Laser alignment of quinazoline at 5 GW/cm²

Treat quinazoline (SMILES c1ccc2ncncc2c1) as a rigid rotor with polarizabilities 22.4, 16.48 and 8.33 Å³ along its principal axes of inertia a, b and c (B3LYP/def2-SVPD), in a linearly polarized, nonresonant laser. With no angular momentum about the polarization, a state is a function of the polarization's direction n = (x, y, z) in that frame. In GHz, with L = −i n×∇ on the unit sphere, rounded rotational constants, a coupling of 0.3163 per Å³·GW/cm² and an isotropic shift dropped,

H = 3.23 L_x² + 1.27 L_y² + 0.911 L_z² − 22.3x² − 12.9y².

Ignoring nuclear spin, bound the ground level E, the distance δ to the lowest level that is odd under n → −n, and the alignment ⟨x²⟩. All claims are about this model, not about experiment.

Bounds, including derived ones, are rounded outwards (lower ones down, upper ones up). Percentages come from the printed numbers.

Write X = x², Y = y² and Z = z², so that X + Y + Z = 1. Since ‖(iL_x − w·yz)ψ‖² ≥ 0, L_x² ≥ w(Z − Y) − w²YZ for any real w, and cyclically for the other axes. The choices w = (−0.73, 3.47, −2.73) give

3.23 L_x² ≥ −2.3579(Z − Y) − 1.721267YZ,
1.27 L_y² ≥ 4.4069(X − Z) − 15.291943ZX,
0.911 L_z² ≥ −2.48703(Y − X) − 6.7895919XY,

so H ≥ U ≈ −15.4061X − 13.0291Y − 6.7648Z − 1.7213YZ − 15.2919ZX − 6.7896XY. A quadratic on a triangle is lowest at a corner, or at a stationary point of an edge or of the inside. The corners give −15.4061, −13.0291 and −6.7648, and the stationary points −16.1292 at (0.783, 0, 0.217) and −16.1230 at (0.675, 0.325, 0). Hence E ≥ −16.130, where the potential alone gives −22.3.

The table shows what each square is worth, with the other w's optimized again. If the w's add to zero, U is the local energy of the exponential of a quadratic form, as in Barta's method. Slack is the distance to the best upper bound below, −15.340586738, relative to the zero-point energy 6.96.

choice | bound | slack
all three free | −16.130 | 11%
sum zero: (−0.733, 3.5, −2.767) | −16.130 | 11%
without 3.23 L_x² | −16.288 | 14%
without 1.27 L_y² | −18.62 | 47%
without 0.911 L_z² | −17.40 | 30%

Here the third free parameter gains almost nothing over Barta's form.

From above, |x|² has ⟨x²⟩ = 5/7 and energy 2.181·4/3 − 22.3·5/7 − 12.9/7, so E ≤ −14.863, too high by 6.9% of the zero-point energy. To converge, keep the spherical harmonics of one parity up to degree J (Ritz's upper bound), and among the rest replace the potential by −22.3. That lowers H and leaves only degree J + 2 coupled, while higher degrees lie above 0.911(J + 4)(J + 5) − 22.3.

J (even, odd) | E | odd level | δ | time
0, 1 | [−19.1, −11.7] | [−16.4, −13.7] | [−5, 6] | 10 ms
2, 3 | [−15.49, −15.08] | [−15.153, −15.091] | [−0.08, 0.40] | 10 ms
4, 5 | [−15.3416, −15.3362] | [−15.13737, −15.13690] | [0.1988, 0.2047] | 10 ms
6, 7 | [−15.340590, −15.340565] | [−15.1373037, −15.1373023] | [0.203261, 0.203288] | 20 ms
8, 9 | [−15.340586784, −15.340586738] | [−15.137303549, −15.137303546] | [0.203283, 0.203284] | 20 ms

This passes the three squares at J = 2. Without the laser δ would be 2.181, so it is now 0.093 of that. E is concave in the coefficient 22.3 of −x², with slope −⟨x²⟩. It is at least −15.19948 at 22.1 and −15.48224 at 22.5, and at most −15.34058 midway. So (−15.19948 + 15.34058)/0.2 ≤ ⟨x²⟩ ≤ (−15.34058 + 15.48224)/0.2, and the a axis of quinazoline has 0.7055 ≤ ⟨x²⟩ ≤ 0.7083. The last Ritz state has means (0.707, 0.163, 0.13) for (X, Y, Z), uncertified.

Gaps and ratios use the printed bounds unless stated. Intermediate decimals and uncertified values are each rounded from full precision.